Classical spins with Kitaev and Dzyaloshinskii–Moriya terms on the pyrochlore lattice, with J₁, K₁, D₁ and J₃

The infinite pyrochlore lattice has sites (0,0,0), (1,1,0), (1,0,1), (0,1,1), repeated with periods (2,2,0), (2,0,2) and (0,2,2), with metric R² = x² + y² + z². Each site has a classical unit vector S in three dimensions, and each pair of class 1 has the energy J₁ S·S′ + K₁ S_γS′_γ + D₁ n·(S×S′) and each pair of class 3 has the energy J₃ S·S′. For the separation (x, y, z) from S to S′, n is the shortest integer vector along it, and γ is the axis on which n vanishes.

class | R² | example | pairs per site
1 | 2 | (0,0,0) to (1,1,0) | 3
3 | 8 | (0,0,0) to (−2,2,0), no site at its midpoint | 3

Bound the ground-state energy per site, E₀, for (J₁, K₁, D₁, J₃) = (−6, 3, −2, −2), (2, 2, −3, −2), (5, −3, −2, 1) and (3, −2, 2, 1).

Decimal bounds, including those on singular values, are rounded outwards (lower ones down, upper ones up). Gaps come from the printed bounds.

The Luttinger–Tisza method relaxes |S| = 1 on every site to ⟨|S|²⟩ = 1 on average. The energy is then a quadratic form in Fourier modes, so E₀ ≥ min λ(k), where λ is the lowest eigenvalue of Λ = ½ Σ M e^(ik·r), summed over the separations r from one sublattice to another, with M the matrix of a bond S·MS′. Here k·r = ux + vy + wz, and the sublattices are those of (0,0,0), (0,1,1), (1,0,1) and (1,1,0). The nonzero upper entries are
Λ(1x,1x) = Λ(1y,1y) = Λ(1z,1z) = J₃(cos(2u−2w) + cos(2u−2v) + cos(2v−2w))
Λ(1x,2x) = J₁ cos(v+w) + K₁ cos(v+w)
Λ(1x,2y) = Λ(1z,2x) = D₁ i sin(v+w)
Λ(1x,2z) = Λ(1y,2x) = −D₁ i sin(v+w)
Λ(1x,3x) = Λ(1z,3z) = J₁ cos(u+w)
Λ(1x,3y) = Λ(1y,3z) = D₁ i sin(u+w)
Λ(1x,4x) = Λ(1y,4y) = J₁ cos(u+v)
Λ(1x,4z) = Λ(1z,4y) = −D₁ i sin(u+v)
Λ(1y,2y) = Λ(1z,2z) = J₁ cos(v+w)
Λ(1y,3x) = Λ(1z,3y) = −D₁ i sin(u+w)
Λ(1y,3y) = J₁ cos(u+w) + K₁ cos(u+w)
Λ(1y,4z) = Λ(1z,4x) = D₁ i sin(u+v)
Λ(1z,4z) = J₁ cos(u+v) + K₁ cos(u+v)
Λ(2x,2x) = Λ(2y,2y) = Λ(2z,2z) = J₃(cos(2u+2v) + cos(2u+2w) + cos(2v−2w))
Λ(2x,3x) = Λ(2y,3y) = J₁ cos(u−v)
Λ(2x,3z) = Λ(2y,3z) = D₁ i sin(u−v)
Λ(2x,4x) = Λ(2z,4z) = J₁ cos(u−w)
Λ(2x,4y) = Λ(2z,4y) = −D₁ i sin(u−w)
Λ(2y,4x) = Λ(2y,4z) = D₁ i sin(u−w)
Λ(2y,4y) = J₁ cos(u−w) + K₁ cos(u−w)
Λ(2z,3x) = Λ(2z,3y) = −D₁ i sin(u−v)
Λ(2z,3z) = J₁ cos(u−v) + K₁ cos(u−v)
Λ(3x,3x) = Λ(3y,3y) = Λ(3z,3z) = J₃(cos(2u+2v) + cos(2u−2w) + cos(2v+2w))
Λ(3x,4x) = J₁ cos(v−w) + K₁ cos(v−w)
Λ(3x,4y) = Λ(3x,4z) = −D₁ i sin(v−w)
Λ(3y,4x) = Λ(3z,4x) = D₁ i sin(v−w)
Λ(3y,4y) = Λ(3z,4z) = J₁ cos(v−w)
Λ(4x,4x) = Λ(4y,4y) = Λ(4z,4z) = J₃(cos(2u+2w) + cos(2u−2v) + cos(2v+2w))

Symmetric points of the zone, with some exact eigenvalues, are:
k₁ = (0°, 0°, 0°): 3J₃ − J₁ − K₁ (×6), K₁ + 3J₃ − J₁ (×3), 3J₁ + K₁ + 3J₃ (×3)
k₂ = (90°, 0°, 0°): J₁ − 2D₁ − J₃, −J₁ − J₃ (×2), J₁ + 2D₁ − J₃, and eight more
k₃ = (90°, 45°, 0°)
k₄ = (45°, 45°, 45°)

For (−6, 3, −2, −2), the largest singular value of M is at most 6.816 in class 1 and 2 in class 3, so term by term E₀ ≥ −3·6.816 − 3·2 ≥ −26.45.
In floating point, λ = −21, −8.5887, −7.8779, −11.3637 at the symmetric points. The least found is −21.3248, at k = (9.3°, 0°, 0°). A grid of N steps along each reciprocal period misses at most B(2π/N)²/8, where B sums bounds on Λ's second derivatives in those phases. With B = 18, the grids N = 8, 64, 8192 (refined only where needed, in interval arithmetic) have the least λ = −21, −21.3219, −21.3248, and so prove E₀ ≥ −22.4, −21.344, −21.3249, in 10 s.
Parallel spins along (0,1,0) have energies per site, coupling by coupling, of (−18, 3, 0, −6) and E = −21. Coplanar spins at azimuth k·r + φ on the site at r (one φ for each sublattice), with k = (9.2°, 0°, 0°), φ = (0°, 0°, 0°, 0°), all at polar angle 90° (as whenever none is given), turning right-handedly about (1,0,0) and averaged over a common phase, have energies (−17.8456, 2.9614, −0.6395, −5.7955) and E ≤ −21.3192. So −21.3249 ≤ E₀ ≤ −21.3192. Relative to the size of the upper bound, the gaps were 24% (terms) and 0.027% (Luttinger–Tisza).

For (2, 2, −3, −2), the largest singular value of M is at most 6.1962 in class 1 and 2 in class 3, so term by term E₀ ≥ −3·6.1962 − 3·2 ≥ −24.59.
Here λ = −10, −6.2426, −5.0546, −9.3716 at the symmetric points. The least found is −11.5800, at k = (16.9°, 16.9°, 16.9°). With B = 39/2, the grids N = 8, 64, 8192 have the least λ = −11.4469, −11.5800, −11.57998, and so prove E₀ ≥ −13.0, −11.604, −11.5800, in 8 s. The eigenvector there would need |S|² = (2.47, 0.51, 0.51, 0.51) on the sublattices.
Coplanar spins with k = (0°, 0°, −15.7°), φ = (0°, 180°, 180°, 0°), turning right-handedly about (0,0,1) and averaged over a common phase, have energies (−1.85077, −1.92538, −1.62360, −5.41420) and E ≤ −10.8139. So −11.5800 ≤ E₀ ≤ −10.8139. The gaps were 127% (terms) and 7.1% (Luttinger–Tisza).

For (5, −3, −2, 1), the largest singular value of M is 6 in class 1 and 1 in class 3, so term by term E₀ ≥ −3·6 − 3·1 = −21.
Here λ = −5, −7, −6.6803, −7.2597 at the symmetric points. The least found is −7.3950, at k = (65°, 45°, 25°). With B = 15, the grids N = 8, 64, 8192 have the least λ = −7.3896, −7.39494, −7.39499, and so prove E₀ ≥ −8.6, −7.414, −7.3950, in 60 s. The eigenvector there would need |S|² = (0.040, 0.913, 2.134, 0.913) on the sublattices.
Noncoplanar spins, optimized in the 32-site cell with periods (4,4,0), (4,0,4), (0,4,4) (directions not listed), have energies (−4.8712, −1.1844, −0.1747, −0.9689) and E ≤ −7.1992. So −7.3950 ≤ E₀ ≤ −7.1992. The gaps were 192% (terms) and 2.7% (Luttinger–Tisza).

For (3, −2, 2, 1), the largest singular value of M is at most 4.465 in class 1 and 1 in class 3, so term by term E₀ ≥ −3·4.465 − 3·1 ≥ −16.40.
Here λ = −2, −5.4641, −5.2831, −4.9461 at the symmetric points. The least found is −5.5809, at k = (90°, 21.7°, 21.7°). With B = 45/4, the grids N = 8, 64, 8192 have the least λ = −5.5803, −5.5803, −5.5809, and so prove E₀ ≥ −6.45, −5.594, −5.5810, in 20 s. The eigenvector there would need |S|² = (0.35, 0.35, 1.65, 1.65) on the sublattices.
Noncoplanar spins, optimized in the 8-site cell with periods (2,0,2), (2,0,−2), (0,4,0) (directions not listed), have energies (−1.73304, −0.42232, −2.30874, −1) and E ≤ −5.4641. So −5.5810 ≤ E₀ ≤ −5.4641. The gaps were 200% (terms) and 2.1% (Luttinger–Tisza).